Choosing N-representability conditions beyond P, Q and G: 8 electrons in 8 orbitals of the molecule NOC1C=CC1

The molecule C₄H₇NO (SMILES NOC1C=CC1, with its heavy atoms numbered from the left). Bond lengths in Å: C4–C5 1.33; C5–C6 1.50; C5–H11 1.08; C6–H12 1.09. We keep 8 electrons in 8 atom-centred combinations of RHF/6-31G orbitals, and freeze the other 38. They are 1 = sp(C5→C6), 2 = sp(C6→C5), 3 = sp(C5→H11), 4 = s(H11), 5 = sp(C6→H12), 6 = s(H12), 7 = p(C4), 8 = p(C5).

H = Σ h_pq E_pq + ½ Σ (pq|rs)(E_pq E_rs − δ_qr E_ps), where E_pq = a_p†a_q + b_p†b_q, and a and b annihilate up and down electrons. Our bounds are for this finite model, defined by these rounded integrals, with h_pq = h_qp, (pq|rs) = (qp|rs) = (rs|pq) and all others zero. Repulsion integrals under 6 were replaced by their mean field. All energies are in millihartree.
h11 = −3392, h22 = −3098, h33 = −3310, h44 = −2428, h55 = −2936, h66 = −2274, h77 = −2186, h88 = −3103, h12 = −445, h13 = −101, h14 = −71, h15 = 16, h16 = −43, h17 = −3, h18 = 23, h23 = 11, h24 = −60, h25 = −178, h26 = −82, h28 = 2, h34 = −411, h35 = −6, h36 = 9, h37 = 1, h38 = 7, h45 = 10, h46 = −14, h47 = −1, h48 = 1, h56 = −409, h57 = 9, h58 = 70, h67 = −10, h68 = −14, h78 = −106
(11|11) = 807, (11|22) = 487, (11|33) = 653, (11|44) = 374, (11|55) = 369, (11|66) = 254, (11|77) = 320, (11|88) = 608, (22|22) = 784, (22|33) = 354, (22|44) = 240, (22|55) = 653, (22|66) = 376, (22|77) = 254, (22|88) = 365, (33|33) = 834, (33|44) = 507, (33|55) = 283, (33|66) = 214, (33|77) = 307, (33|88) = 622, (44|44) = 818, (44|55) = 207, (44|66) = 175, (44|77) = 218, (44|88) = 379, (55|55) = 804, (55|66) = 494, (55|77) = 225, (55|88) = 298, (66|66) = 817, (66|77) = 174, (66|88) = 222, (77|77) = 608, (77|88) = 329, (88|88) = 612
(12|12) = 13, (13|13) = 63, (14|14) = 8, (18|18) = 65, (23|23) = 6, (25|25) = 69, (26|26) = 6, (34|34) = 13, (38|38) = 73, (56|56) = 14, (78|78) = 6
(11|12) = 17, (11|13) = 16, (11|14) = 31, (11|15) = −23, (11|16) = −7, (11|25) = 20, (11|26) = 15, (11|34) = −24, (11|56) = −8, (11|78) = −19, (22|12) = 14, (22|13) = 10, (22|14) = 20, (22|23) = −32, (22|25) = 27, (22|26) = 20, (22|34) = −9, (22|56) = −22, (33|12) = −10, (33|13) = 6, (33|14) = 8, (33|15) = −19, (33|23) = 27, (33|25) = 16, (33|26) = 10, (33|58) = 6, (33|78) = −22, (44|13) = 7, (44|14) = −27, (44|15) = −8, (44|23) = 17, (44|25) = 11, (44|26) = 6, (44|34) = 18, (44|78) = −8, (55|12) = −10, (55|13) = 10, (55|14) = 14, (55|15) = 18, (55|18) = −6, (55|23) = −25, (55|25) = 24, (55|26) = 8, (55|35) = −6, (55|58) = 13, (66|13) = 10, (66|14) = 7, (66|15) = 12, (66|18) = −12, (66|23) = −10, (66|25) = 21, (66|26) = −19, (66|38) = −8, (66|56) = 24, (66|58) = 6, (77|13) = −27, (77|14) = 11, (77|15) = −8, (77|26) = 6, (77|34) = −7, (77|78) = −13, (88|14) = 16, (88|15) = −17, (88|23) = 13, (88|25) = 13, (88|26) = 11, (88|34) = −13, (88|78) = −14
(12|13) = 6, (12|25) = 6, (13|25) = 6, (18|25) = −13, (18|37) = −6, (18|38) = 33, (25|56) = 6, (37|38) = −8

How cheaply can we bound the energy E of the lowest singlet to within 0.4? The variational 2-RDM (two-electron reduced density matrix) lower bound, or bootstrap, is a semidefinite program. Its unknowns are the one- and two-body moments (expectation values), and it minimizes ⟨H⟩ under conditions that the true state meets. The moments that it finds, the minimizer, need not be those of any state. They can be taken real, and averaged over spin rotations. We start with the sum rules ⟨N⟩ = 8, ⟨E_pq N⟩ = 8⟨E_pq⟩ and ⟨S²⟩ = 0, and with ⟨O†O⟩ ≥ 0 for every O that removes two electrons (the P condition), adds two (Q) or moves one (G). At each step we try further conditions, going on to larger ones, up to a limit, if none gains much. We shortlist them by their results, and from that list keep the cheapest that meets the target, or else the cheapest that gains at least nine tenths as much as the best.

For orbital 1, say, α1 = a1†a1, β1 = b1†b1, α1′ = 1 − α1, n1 = E11, q1 = n1 − 1, S1 is its spin, and s1 projects on single occupation. A configuration lists the number of electrons in each orbital. The upper bound comes from a trial state, here the lowest singlet eigenvector, at −15359.118. Its main configurations, with their weights rounded down, are 11111111 13.3%, 11201111 6.2%, 11112011 5.8%, 20111111 4.7%, 02111111 4.6%, 11110211 3.5%. Numbers are computed in floating point unless they are called proved. Proved bounds are rounded outwards. Unproved energies and gains can be off by 1 in their last digit, as we round them so that they add up. Working uses the printed numbers, an expectation value given without working uses the unrounded moments, and a 0 may be a small number rounded.

Step 1. P, Q and G give −15367.766, which leaves a gap of 8.648. We show a few of the moments, rounded, in units of 10⁻⁴. We mostly pick ones that differ a lot from the trial state's, or that a test below depends on.
moment | meaning | trial state | minimizer
S1·S8 | spin correlation of sp(C5→C6) and p(C5) | 182 | 255
S3·S4 | spin correlation of sp(C5→H11) and s(H11) | −4295 | −4379
S3·S8 | spin correlation of sp(C5→H11) and p(C5) | 201 | 283
S4·S8 | spin correlation of s(H11) and p(C5) | −218 | −293
S6·S7 | spin correlation of s(H12) and p(C4) | −153 | −229
E31 | an electron from sp(C5→C6) to sp(C5→H11) | 98 | 99
E85 | an electron from sp(C6→H12) to p(C5) | −1364 | −1471
Against the trial state, the minimizer changes the terms of H that move no electrons by −12.81. Among the others, it saves most on moving an electron from sp(C6→H12) to p(C5) (−1.99), then an electron from sp(C5→C6) to sp(C5→H11) (−1.13).

Erdahl's T1 condition is ⟨O†O + OO†⟩ ≥ 0 for any sum O of products of three annihilators. The three-body terms cancel. T2 is like T1, but for products of a creator followed by two annihilators. The negative eigenvalues of the whole T1 matrix, over spin orbitals, add up to −2415 in those units, with most weight on products of the orbitals 348 (4%), 128 (4%), 156 (4%) and 278 (4%). Those of T2 add up to −10916, led by 8†78 (2%), 7†78 (2%), 7†34 (1%) and 8†34 (1%).

To find the numbered tests, we scan thousands of simple inequalities at the minimizer, and pick a few that it breaks, favouring short ones with a large estimated gain. For contrast, we sometimes add one that it meets.

(1) This tests the amplitude for moving an electron from sp(C6→C5) to s(H11) with the T1 operators u = a3a4b8, v = b2a3a8 and w = a3b4a8, writing (u,v) for ⟨u†v + vu†⟩.
(u,u) = ⟨α3α4β8 + α3′α4′β8′⟩ = ⟨¼ + ¼ q3q4 + ¼ q3q8 + ¼ q4q8 + ⅓ S3·S4 − ⅓ S3·S8 − ⅓ S4·S8⟩ = 2500 + ¼(−4149) + ¼(−208) + ¼(198) + ⅓(−4379) − ⅓(283) − ⅓(−293) ≈ 3.9
(v,v) = ⟨β2α3α8 + β2′α3′α8′⟩ = ⟨¼ + ¼ q2q3 + ¼ q2q8 + ¼ q3q8 − ⅓ S2·S3 − ⅓ S2·S8 + ⅓ S3·S8⟩ = 2500 + ¼(212) + ¼(308) + ¼(−208) − ⅓(−87) − ⅓(−266) + ⅓(283) = 2790
(w,w) = ⟨α3β4α8 + α3′β4′α8′⟩ = ⟨¼ + ¼ q3q4 + ¼ q3q8 + ¼ q4q8 − ⅓ S3·S4 + ⅓ S3·S8 − ⅓ S4·S8⟩ = 2500 + ¼(−4149) + ¼(−208) + ¼(198) − ⅓(−4379) + ⅓(283) − ⅓(−293) ≈ 3112
(u,v) = ⟨a4†b8†b2a8⟩ = ⟨⅙ E42 + ⅙ E42q8 + ⅓ E82E48⟩ = ⅙(−94) + ⅙(36) + ⅓(369) ≈ 113
(u,w) = ⟨−a4†b8†b4a8⟩ = ⟨⅔ S4·S8⟩ = ⅔(−293) ≈ −195
(v,w) = ⟨b4†b2 − b4†b2α3 − b4†b2α8⟩ = ⟨−⅙ E42 − ⅓ E42q3 − ⅓ E42q8 − ⅙ E32E43 − ⅙ E82E48⟩ = −⅙(−94) − ⅓(−55) − ⅓(36) − ⅙(26) − ⅙(369) ≈ −44
For O = 20u − v + w, (O,O) = 400(3.9) + 2790 + 3112 − 40(113) + 40(−195) − 2(−44) = −4770, which is impossible. The trial state gives 3567.

(2) X = −q1 − q2, or 2 less the electrons in sp(C5→C6) and sp(C6→C5), takes integer values, so X² ≥ X.
⟨X⟩ = ⟨−q1 − q2⟩ = 0
⟨X²⟩ = ⟨2 − s1 − s2 + 2 q1q2⟩ = 11
⟨½X(X − 1)⟩ = ½(11) − ½(0) = 5.5, so it holds. The trial state gives 13.7.

(3) An odd number of electrons in sp(C5→H11), s(H11) and p(C5) leaves a net spin. With Y = q3 + q4 + q8 and T = S3 + S4 + S8, Y + 2Tz is odd, so its square is at least 1, and averaging over rotations gives 3Y² + 4T² ≥ 3.
⟨Y²⟩ = ⟨3 − s3 − s4 − s8 + 2 q3q4 + 2 q3q8 + 2 q4q8⟩ = 30000 − 5844 − 5851 − 6851 + 2(−4149) + 2(−208) + 2(198) = 3136
⟨T²⟩ = ⟨¾ s3 + ¾ s4 + ¾ s8 + 2 S3·S4 + 2 S3·S8 + 2 S4·S8⟩ = ¾(5844) + ¾(5851) + ¾(6851) + 2(−4379) + 2(283) + 2(−293) = 5131.5
⟨3Y² + 4T² − 3⟩ = 3(3136) + 4(5131.5) − 30000 = −66, which is impossible. The trial state gives 63.

T2′ extends T2 by letting each of its two squares add its own single annihilators, on any of the same orbitals, to O. Braces limit O to some orbitals. Three sets in braces give the orbitals for each of O's three factors. Doublet or quartet limits O to that spin. We can ask that a few orbitals have a positive reduced density matrix, with only the electron numbers and spins that the other orbitals can complete. Its higher moments are new unknowns, shared with any other condition on those orbitals.
A condition's cost is its number of Lagrange multipliers: one for an equation or inequality, and r(r + 1)/2 for each spin block with r rows, which makes 6304 for P, Q and G. Its least eigenvalue is that of its matrix at the current minimizer, in the moments' units, with a row for each distinct product of operators. Its gain is the rise in the bound when we add it and solve again. A density matrix has a row for each allowed state. Higher moments are chosen to make the least eigenvalue as large as possible, even where kept conditions share them.
To search for good orbitals for a type of condition, we estimate the gains of many choices, solve with up to three of the most promising, and list the best. Other candidates may just take the orbitals of a numbered test. In all we solve with 13 conditions, and list 9.
condition | cost | least eigenvalue | gain
(1) with any coefficients | 6 | −13 | 0.501
(2) for every choice of orbitals | 28 | – | 0.000
quartet T2 on {3,4,7} | 45 | −9.2 | 0.367
(3) for every choice of orbitals | 56 | – | 0.088
density matrices of {3,4,7} and {3,4,8} | 210 | −1.8 | 0.822
T1 on {2,3,4,8} | 220 | −20 | 0.930
T2′ on {3,4,8} | 606 | −21 | 0.471
T2 on {1,2,3}†{2,4}{1,3,4} | 681 | −17 | 0.756
quartet T2 on {1,3,4,7}†{1,3,4,7}{2,3,4,7} | 820 | −22 | 1.436
We keep quartet T2 on {1,3,4,7}†{1,3,4,7}{2,3,4,7}, and the gap falls to 7.212.

Step 2.
moment | meaning | trial state | minimizer
S1·S5 | spin correlation of sp(C5→C6) and sp(C6→H12) | −104 | −169
S1·S8 | spin correlation of sp(C5→C6) and p(C5) | 182 | 261
S6·S7 | spin correlation of s(H12) and p(C4) | −153 | −229
E85 | an electron from sp(C6→H12) to p(C5) | −1364 | −1478
E21E85 | electrons from sp(C5→C6) to sp(C6→C5) and from sp(C6→H12) to p(C5) | −1528 | −1861

The negative eigenvalues of T1 add up to −1999, led by 156 (4%), 278 (4%), 256 (4%) and 128 (3%). Those of T2 add up to −9151, led by 8†78 (2%), 7†78 (2%), 2†56 (1%) and 1†78 (1%).

(4) This tests the amplitude for moving two electrons from sp(C5→C6) and sp(C6→H12) to sp(C6→C5) and p(C5) with the T1 operators u = a1a5a6, v = a2a6a8 and w = a2a7a8.
(u,u) = ⟨α1α5α6 + α1′α5′α6′⟩ = ⟨¼ + ¼ q1q5 + ¼ q1q6 + ¼ q5q6 + ⅓ S1·S5 + ⅓ S1·S6 + ⅓ S5·S6⟩ = 74
(v,v) = ⟨α2α6α8 + α2′α6′α8′⟩ = ⟨¼ + ¼ q2q6 + ¼ q2q8 + ¼ q6q8 + ⅓ S2·S6 + ⅓ S2·S8 + ⅓ S6·S8⟩ = 2546
(w,w) = ⟨α2α7α8 + α2′α7′α8′⟩ = ⟨¼ + ¼ q2q7 + ¼ q2q8 + ¼ q7q8 + ⅓ S2·S7 + ⅓ S2·S8 + ⅓ S7·S8⟩ = 80
(u,v) = ⟨−a2†a8†a5a1⟩ = ⟨−⅙ E21E85 + ⅙ E81E25⟩ = 452
(u,w) = 0
(v,w) = ⟨−a7†a6 + a7†a6α2 + a7†a6α8⟩ = ⟨−⅙ E76 + ⅙ E76q2 + ⅙ E76q8 − ⅙ E26E72 − ⅙ E86E78⟩ = −65
For O = 6u − v − w, (O,O) = 36(74) + 2546 + 80 − 12(452) − 12(0) + 2(−65) = −264, which is impossible. The trial state gives 45. Mixing in 264/309 ≈ 85% of the trial state would repair it, so alone it can close at most that much of the gap.

Occupation probabilities are only the diagonal of a density matrix: each pattern of up and down electrons on the orbitals gets a nonnegative probability.
We solve with 19 conditions, and list 11.
condition | cost | least eigenvalue | gain
(4) alone | 1 | – | 0.096
(4) with any coefficients | 6 | −7.2 | 0.102
density matrix of {1,3,4} | 105 | −0.47 | 0.239
occupation probabilities of {2,5,6,8} | 136 | 0.06 | 0.000
quartet T2 on {1,2,6,8}†{1,2}{2,7,8} | 210 | −12 | 0.201
density matrices of {1,2,5}, {1,3,4} and {5,6,8} | 315 | −1.0 | 0.553
T2′ on {5,6,8} | 606 | −9.7 | 0.088
T2 on {1,2,3,4}†{5,7,8}{5,7,8} | 744 | −31 | 0.521
T1 on {1,2,5,6,8} | 875 | −24 | 1.257
T2′ on {1,2,5,8}†{5,6}{1,6,8} | 1695 | −21 | 0.786
T1 on {1,6,8}{2,5,7}{1,2,4,7} | 1953 | −28 | 1.316
We keep T1 on {1,2,5,6,8}, and the gap falls to 5.955.

Step 3.
moment | meaning | trial state | minimizer
s7 | p(C4) singly occupied | 6887 | 6934
S1·S8 | spin correlation of sp(C5→C6) and p(C5) | 182 | 240
S3·S6 | spin correlation of sp(C5→H11) and s(H12) | 6 | −41
S4·S6 | spin correlation of s(H11) and s(H12) | −5 | 36
E31 | an electron from sp(C5→C6) to sp(C5→H11) | 98 | 120

The negative eigenvalues of T1 add up to −1738, led by 348 (4%), 378 (4%), 567 (4%) and 478 (4%). Those of T2 add up to −7725, led by 8†78 (2%), 7†78 (2%), 7†34 (1%) and 8†34 (1%).

(5) This tests the amplitude for moving two electrons from sp(C5→C6) and p(C4) to sp(C6→C5) and p(C5) with the T2 operators u = E27a7, v = E18a7, w = E16a7 and x = E47a7.
(u,u) = ⟨½ − ½ s7 − ½ q2q7⟩ = 1649
(v,v) = ⟨½ − ½ q1q7 − ½ q1q8 + ½ q7q8 − 2 S1·S8⟩ = 3051
(w,w) = ⟨½ − ½ q1q6 − ½ q1q7 + ½ q6q7 − 2 S1·S6⟩ = 4653
(x,x) = ⟨½ − ½ s7 − ½ q4q7⟩ = 1630
(u,v) = ⟨½ E81E27⟩ = −2213
(u,w) = ⟨½ E72E16⟩ = −272
(u,x) = ⟨−½ E42q7⟩ = 38
(v,w) = ⟨½ E86 + ½ E86q7 + E16E81⟩ = −377
(v,x) = ⟨½ E81E47⟩ = 77
(w,x) = ⟨½ E74E16⟩ = −22
For O = 16u + 12v + 2w − x, (O,O) = 256(1649) + 144(3051) + 4(4653) + 1630 + 384(−2213) + 64(−272) − 32(38) + 48(−377) − 24(77) − 4(−22) = −6542, which is impossible. The trial state gives 8886. So alone it can close at most 6542/15428 ≈ 42% of the gap.

The stability condition is ⟨[O†, [H, O]]⟩ ≥ 0 for every combination O of the E_pq, which keeps N and S and so can't lower the energy.
We solve with 11 conditions, and list 8.
condition | cost | least eigenvalue | gain
(5) alone | 1 | – | 0.105
occupation probabilities of {3,4,7,8} | 136 | 0 | 0.000
T2 on {1,2,4}†{6,7}{7,8} | 276 | −18 | 0.261
density matrices of {1,2,3}, {1,2,4} and {1,3,4} | 315 | −0.52 | 0.236
quartet T2 on {3,4,6,7,8}†{3,7,8}{4,7,8} | 465 | −12 | 0.371
T1 on {1,6,8}{2,5,7}{1,2,4,7} | 1953 | −24 | 0.719
T1 on {1,3,8}{2,4,7}{3,4,5,7} | 1953 | −27 | 1.393
stability condition | 2080 | – | 0.000
We keep T1 on {1,3,8}{2,4,7}{3,4,5,7}, and the gap falls to 4.562.

Step 4.
moment | meaning | trial state | minimizer
S3·S5 | spin correlation of sp(C5→H11) and sp(C6→H12) | −5 | 22
S3·S6 | spin correlation of sp(C5→H11) and s(H12) | 6 | −31
S4·S6 | spin correlation of s(H11) and s(H12) | −5 | 35
E31 | an electron from sp(C5→C6) to sp(C5→H11) | 98 | 127
E85 | an electron from sp(C6→H12) to p(C5) | −1364 | −1428
Against the trial state, the minimizer changes the terms of H that move no electrons by −5.36. Among the others, it saves most on moving an electron from sp(C5→C6) to sp(C5→H11) (−1.44), then an electron from sp(C6→H12) to p(C5) (−1.20), then a pair from sp(C5→C6) to sp(C5→H11) (−0.51).

The negative eigenvalues of T1 add up to −1125, led by 567 (4%), 256 (4%), 128 (4%) and 356 (3%). Those of T2 add up to −5186, led by 8†78 (2%), 7†78 (2%), 7†12 (1%) and 1†56 (1%).

We solve with 19 conditions, and list 11.
condition | cost | least eigenvalue | gain
T2′ on {5,6,7} | 606 | −8.2 | 0.008
quartet T2 on {1,2,5,6,8} | 1275 | −5.3 | 0.213
quartet T2 on {1,2,5,6,7,8}†{1,5,6,8}{2,5,6,8} | 1830 | −9.9 | 0.503
T1 on {1,6,8}{2,5,7}{1,2,4,7} | 1953 | −16 | 0.388
T1 on {1,2,3,4,7,8} | 2695 | −18 | 0.714
T2′ on {1,3,4,8} | 2928 | −6.9 | 0.263
T2 on {3,4,5,6,7,8}†{5,6,7}{5,7,8} | 4236 | −17 | 0.098
T1 on {1,2,3,4,5,7,8} | 6958 | −22 | 1.585
T1 on {1,2,3,5,6,7,8} | 6958 | −27 | 1.322
T2′ on {1,2,3,5,8} | 10455 | −20 | 1.043
T2′ on {1,2,5,6,7,8}†{6,7,8}{2,5,6,7,8} | 11076 | −34 | 0.518
We keep T1 on {1,2,3,4,5,7,8}, and the gap falls to 2.977.

Step 5.
moment | meaning | trial state | minimizer
S3·S5 | spin correlation of sp(C5→H11) and sp(C6→H12) | −5 | 27
S3·S6 | spin correlation of sp(C5→H11) and s(H12) | 6 | −32
S4·S6 | spin correlation of s(H11) and s(H12) | −5 | 39
E31 | an electron from sp(C5→C6) to sp(C5→H11) | 98 | 121
E85 | an electron from sp(C6→H12) to p(C5) | −1364 | −1435

The negative eigenvalues of T1 add up to −667, led by 567 (6%), 256 (5%), 568 (4%) and 348 (4%). Those of T2 add up to −3361, led by 7†78 (2%), 8†56 (2%), 8†78 (2%) and 7†56 (2%).

We solve with 7 conditions, and list 6.
condition | cost | least eigenvalue | gain
density matrix of {2,5,6,8} | 945 | −0.13 | 0.350
T2′ on {1,2,5,6,8} | 10455 | −13 | 0.514
quartet T2 on {1,2,3,4,5,7,8} | 10878 | −7.3 | 0.549
all of T1 | 15792 | −23 | 1.062
quartet T2 | 25200 | −21 | 1.167
T2 on {1,2,5,6,7,8}†{4,5,6,7,8}{2,4,5,6,7,8} | 26250 | −23 | 0.421
We keep all of T1, and the gap falls to 1.915.

Step 6.
moment | meaning | trial state | minimizer
S3·S5 | spin correlation of sp(C5→H11) and sp(C6→H12) | −5 | 20
S3·S6 | spin correlation of sp(C5→H11) and s(H12) | 6 | −22
S4·S6 | spin correlation of s(H11) and s(H12) | −5 | 25
E31 | an electron from sp(C5→C6) to sp(C5→H11) | 98 | 112
E85 | an electron from sp(C6→H12) to p(C5) | −1364 | −1399

The negative eigenvalues of T2 add up to −813, led by 7†78 (3%), 8†78 (3%), 6†56 (3%) and 8†77 (3%).

We solve with 5 conditions, and list 4.
condition | cost | least eigenvalue | gain
occupation probabilities of {1,3,4,8} | 136 | 0.02 | 0.000
density matrices of {1,3,4,7} and {1,3,4,8} | 1890 | −0.06 | 0.185
quartet T2 | 25200 | −6.5 | 0.378
T2′ on {1,2,3,4,5,8} | 30201 | −19 | 0.711
We keep T2′ on {1,2,3,4,5,8}, and the gap falls to 1.204.

Step 7.
moment | meaning | trial state | minimizer
S5·S7 | spin correlation of sp(C6→H12) and p(C4) | 56 | 68
S6·S7 | spin correlation of s(H12) and p(C4) | −153 | −168
S6·S8 | spin correlation of s(H12) and p(C5) | 67 | 80
E31 | an electron from sp(C5→C6) to sp(C5→H11) | 98 | 103
E85 | an electron from sp(C6→H12) to p(C5) | −1364 | −1393
Against the trial state, the minimizer changes the terms of H that move no electrons by −2.01. Among the others, it saves most on moving an electron from sp(C6→H12) to p(C5) (−0.54), then an electron from sp(C5→C6) to sp(C5→H11) (−0.25).

The negative eigenvalues of T2 add up to −515, led by 7†78 (7%), 8†78 (6%), 8†77 (4%) and 7†88 (4%).

We solve with 7 conditions, and list 6.
condition | cost | least eigenvalue | gain
occupation probabilities of {2,5,6,8} | 136 | 0.05 | 0.000
density matrices of {1,5,6,8} and {2,5,6,8} | 1890 | −0.05 | 0.115
stability condition | 2080 | – | 0.000
quartet T2 | 25200 | −4.6 | 0.155
T2 on {1,2,5,6,8}†{2,5,6,7,8}{1,2,4,5,6,7} | 29360 | −8.9 | 0.094
T2′ on {1,2,3,5,7,8} | 30201 | −15 | 0.274
We keep T2′ on {1,2,3,5,7,8}, and the gap falls to 0.930.

Step 8.
moment | meaning | trial state | minimizer
S5·S8 | spin correlation of sp(C6→H12) and p(C5) | −119 | −137
S6·S7 | spin correlation of s(H12) and p(C4) | −153 | −172
S6·S8 | spin correlation of s(H12) and p(C5) | 67 | 81
E31 | an electron from sp(C5→C6) to sp(C5→H11) | 98 | 102
E85 | an electron from sp(C6→H12) to p(C5) | −1364 | −1389

The negative eigenvalues of T2 add up to −440, led by 6†56 (6%), 5†56 (5%), 7†78 (4%) and 8†77 (4%).

condition | cost | least eigenvalue | gain
density matrices of {1,5,6,8} and {2,5,6,8} | 1890 | −0.05 | 0.116
stability condition | 2080 | – | 0.000
T2 on {1,2,3,4,5,6,7,8}†{3,4,6,7,8}{1,2,3,6,7,8} | 75008 | −9.1 | 0.089
We keep the density matrices of {1,5,6,8} and {2,5,6,8}, and the gap falls to 0.814.

We stop here, at our limit of eight steps.

These eight additions cost 88690, and fall short of the target. Leaving out each addition in turn would lose 0.000, 0.000, 0.000, 0.000, 0.255, 0.450, 0.275 and 0.116. For comparison, P, Q and G would leave 1.915 with all of T1 at a cost of 15792, or 0.128 with all of T2′ at a cost of 164856.

For the conditions that we kept, the Lagrange multipliers write H as a constant plus terms with nonnegative expectation values (a sum-of-squares certificate, too long to print). Rounding them and the trial state, checking in exact arithmetic and rounding the result outwards proves −15359.933 ≤ E ≤ −15359.117.
Evaluating the certificate in the trial state shows where the remaining gap is, rounded so as to add up: 0.011 in P, 0.012 in Q, 0.259 in G, 0.209 in all of T1, 0.105 in T2′ on {1,2,3,4,5,8}, 0.157 in T2′ on {1,2,3,5,7,8} and 0.061 in the density matrices of {1,5,6,8} and {2,5,6,8}. The other conditions have under 0.001 each.